The order of the levels of the Lorentzian-screened Coulomb potential

In the continuum in three dimensions, H = −½∇² + V(r) in atomic units, with V(r) = −1/(r(1 + 0.004r²)). A level's label starts with its number of radial nodes plus ℓ + 1. In what order do the lowest levels come, and how short a proof does each step have?

Bounds are rounded outwards (lower ones down, upper ones up), and each staircase's heights away from the curve that it bounds, sometimes with an extra margin. Gaps between levels come from the printed numbers.

At a fixed energy ε, w = √r times the radial function obeys w″ = Qw in the variable ln r, with Q = (ℓ + ½)² + 2r²(V − ε). By Sturm's theorem its zeros count the sector's levels below ε, and raising Q can only remove zeros. So a staircase above Q can prove that one level is below ε, and a staircase below Q that the next is above. The table lists consecutive levels from a validated integration, with the running number of states, not counting spin. It then gives the gap to the next level, between the middles of their intervals and relative to the lower one's binding energy, a separating ε, and the fewest steps found for the two staircases, with at most 60 each and round radii.

level | E between | states | gap | ε | steps
1s | −0.4942 and −0.4941 | 1 | 78% | −0.22 | 5 + 2
2p | −0.10802 and −0.10801 | 4 | 2.5% | – | none found
2s | −0.10535 and −0.10534 | 5 | 73% | −0.05 | 7 + 3
3d | −0.02887 and −0.02886 | 10 | 4.3% | – | none found
3p | −0.027637 and −0.027636 | 13 | 2.6% | – | none found
3s | −0.026927 and −0.026926 | 14 | 83% | −0.011 | 11 + 13
4s | −0.004527 and −0.004526 | 15 | 5.9% | – | none found
4p | −0.004261 and −0.004260 | 18 | 18% | – | none found
4d | −0.003498 and −0.003497 | 23 | – | – | –

On a step of height ±k², let a be k times its length in ln r. Then y = w′/w becomes k(y + k tanh a)/(k + y tanh a) for +k², and k(y − k tan a)/(k + y tan a) for −k². A finite first step starts w at y = k, and the last step adds a zero if it's entered with y < −k. A wall is an infinitely high step, which starts w at zero or ends the count. Each row gives the radius where a step ends, its height (proved in interval arithmetic), a, the new y and the zeros so far. The proof itself uses unrounded a and y.

For 1s < −0.22, Q = 0.25 + 0.44r² − 500r/(250 + r²), and a staircase above Q must give at least one zero:
r | height | a | y | zeros
0.39 | 0.26 | – | 0.5099 | 0
0.88 | −0.46 | 0.5519 | 0.06307 | 0
3.4 | −1.16 | 1.456 | −6.143 | 0
6.2 | 6.42 | 1.522 | 3.189 | 1
∞ | wall | – | – | 1

For 2p > −0.22, Q = 2.25 + 0.44r² − 500r/(250 + r²), and a staircase below Q must give no zeros:
r | height | a | y | zeros
20 | 0.0619 | – | 0.2488 | 0
∞ | 162.8653 | – | k ≈ 12.76 | 0

For 2s < −0.05, Q = 0.25 + 0.1r² − 500r/(250 + r²), and a staircase above Q must give at least two zeros:
r | height | a | y | zeros
0.43 | 0.26 | – | 0.5099 | 0
1 | −0.59 | 0.6483 | −0.04786 | 0
4 | −1.64 | 1.775 | 5.191 | 1
8.6 | −5.62 | 1.815 | −1.887 | 1
11.5 | −1.56 | 0.3629 | −5.540 | 1
19 | 20.81 | 2.290 | 5.642 | 2
∞ | wall | – | – | 2

For 3d > −0.05, Q = 6.25 + 0.1r² − 500r/(250 + r²), and a staircase below Q must give no zeros:
r | height | a | y | zeros
3.2 | 1.125 | – | 1.061 | 0
13 | −0.655 | 1.135 | −0.1772 | 0
∞ | 7.636 | – | k ≈ 2.763 | 0

For 3s < −0.011, Q = 0.25 + 0.022r² − 500r/(250 + r²), and a staircase above Q must give at least three zeros:
r | height | a | y | zeros
0.18 | 0.3 | – | 0.5477 | 0
0.43 | −0.1 | 0.2754 | 0.3078 | 0
0.84 | −0.6 | 0.5187 | −0.1096 | 0
1.2 | −1.4 | 0.4220 | −0.6686 | 0
3.6 | −2.1 | 1.592 | 2.973 | 1
5.6 | −6.3 | 1.109 | −0.6124 | 1
17 | −9 | 3.331 | −1.237 | 2
20 | −6.3 | 0.4079 | −2.950 | 2
24.5 | −0.9 | 0.1925 | −7.962 | 2
38 | 20.9 | 2.007 | 5.226 | 3
∞ | wall | – | – | 3

For 4s > −0.011, Q = 0.25 + 0.022r² − 500r/(250 + r²), and a staircase below Q must give at most three zeros:
r | height | a | y | zeros
0.074 | 0.1 | – | 0.3162 | 0
0.215 | −0.2 | 0.4770 | 0.06234 | 0
0.37 | −0.5 | 0.3839 | −0.2156 | 0
0.57 | −0.9 | 0.4100 | −0.6967 | 0
0.98 | −1.7 | 0.7066 | −3.327 | 0
2.5 | −4.5 | 1.987 | 0.3245 | 1
3.2 | −5.7 | 0.5894 | −1.166 | 1
4.3 | −7.4 | 0.8037 | −7.180 | 1
17 | −12 | 4.762 | 1.465 | 3
20.5 | −9.2 | 0.5678 | −0.3591 | 3
24.5 | −5.8 | 0.4293 | −1.569 | 3
30 | −1 | 0.2025 | −2.617 | 3
∞ | 7 | – | k ≈ 2.646 | 3